Bazley's bounds for two anyons with statistics parameter 1/4 in a trap, with dipolar repulsion

Two anyons in a plane gain the phase exp(iπα), α = 1/4, on exchange, and their wavefunction vanishes at contact. They have H = ½(p₁² + p₂² + r₁² + r₂²) + V in oscillator units, with V = 1/r³ at distance r. E is the lowest level with relative angular momentum α and an unexcited centre of mass.

Bounds are rounded outwards (lower ones down, upper ones up). Gaps come from the printed numbers.

Write the state as f(r) times the free r^(1/4) exp(−r²/4). On f, H = 9/4 + K + V, and means ⟨…⟩ have the weight r^(3/2) exp(−r²/2). Here Krᵏ = k rᵏ − k(k + 1/2) rᵏ⁻², so Kr² = −5 + 2r². ⟨Krᵏ⟩ = 0 and ⟨r⟩ = μ = √2 Γ(7/4)/Γ(5/4) ≈ 1.433966 give ⟨r²⟩ = 5/2, ⟨r³⟩ = (7/2)μ, ⟨r⁴⟩ = 45/4, ⟨r⁵⟩ = (77/4)μ and ⟨r⁷⟩ = (1155/8)μ.

K has eigenfunctions f₀ = 1 and f₁ = 1 − (2/5)r², at 0 and 2, and ⟨f₁²⟩ = ⟨1 − (4/5)r² + (4/25)r⁴⟩ = 1 − 2 + 9/5 = 4/5. If P projects on the first n, Schwarz's inequality gives Bazley's V ≥ P(PV⁻¹P)⁻¹P. K plus this smaller operator is an n × n matrix with all other levels untouched, so its levels are lower bounds. V⁻¹ = r³ needs
⟨f₀|r³|f₀⟩ = ⟨r³⟩ = (7/2)μ
⟨f₀|r³|f₁⟩ = ⟨r³ − (2/5)r⁵⟩ = (7/2)μ − (77/10)μ = −(21/5)μ
⟨f₁|r³|f₁⟩ = ⟨r³ − (4/5)r⁵ + (4/25)r⁷⟩ = (7/2)μ − (77/5)μ + (231/10)μ = (56/5)μ.
Normalized, V⁻¹ ≈ [[5.019, −6.734], [−6.734, 20.08]], which is inverted before rounding.
n = 1 gives the level 1/((7/2)μ) ≈ 0.199 < 2, so E − 9/4 ≥ 0.199.
For n = 2, inverting and adding K gives [[0.3623, 0.1215], [0.1215, 2.0906]], with lowest eigenvalue 1.22645 − √(0.86415² + 0.1215²) ≈ 0.354 < 4, so E − 9/4 ≥ 0.353.

Against the weight's r^(3/2), ⟨r⁻³⟩ diverges, so first-order theory gives no upper bound. Here are the bounds on E − 9/4, with gaps relative to V's shift of this level, about 0.754.
n | lower | below the final upper bound
1 | 0.199 | 74%
2 | 0.353 | 53%
4 | 0.537 | 29%
8 | 0.670 | 11%
16 | 0.730 | 3.2%
32 | 0.7494 | 0.61%
The last step divides the gap by 3.2/0.61 ≈ 5.2. Inner projections and Rayleigh–Ritz on 24 powers of r, odd ones included and the trial ones starting at r (0.23 s), give 0.7540063 ≤ E − 9/4 ≤ 0.7540121. Altogether 3.0040063 ≤ E ≤ 3.0040121.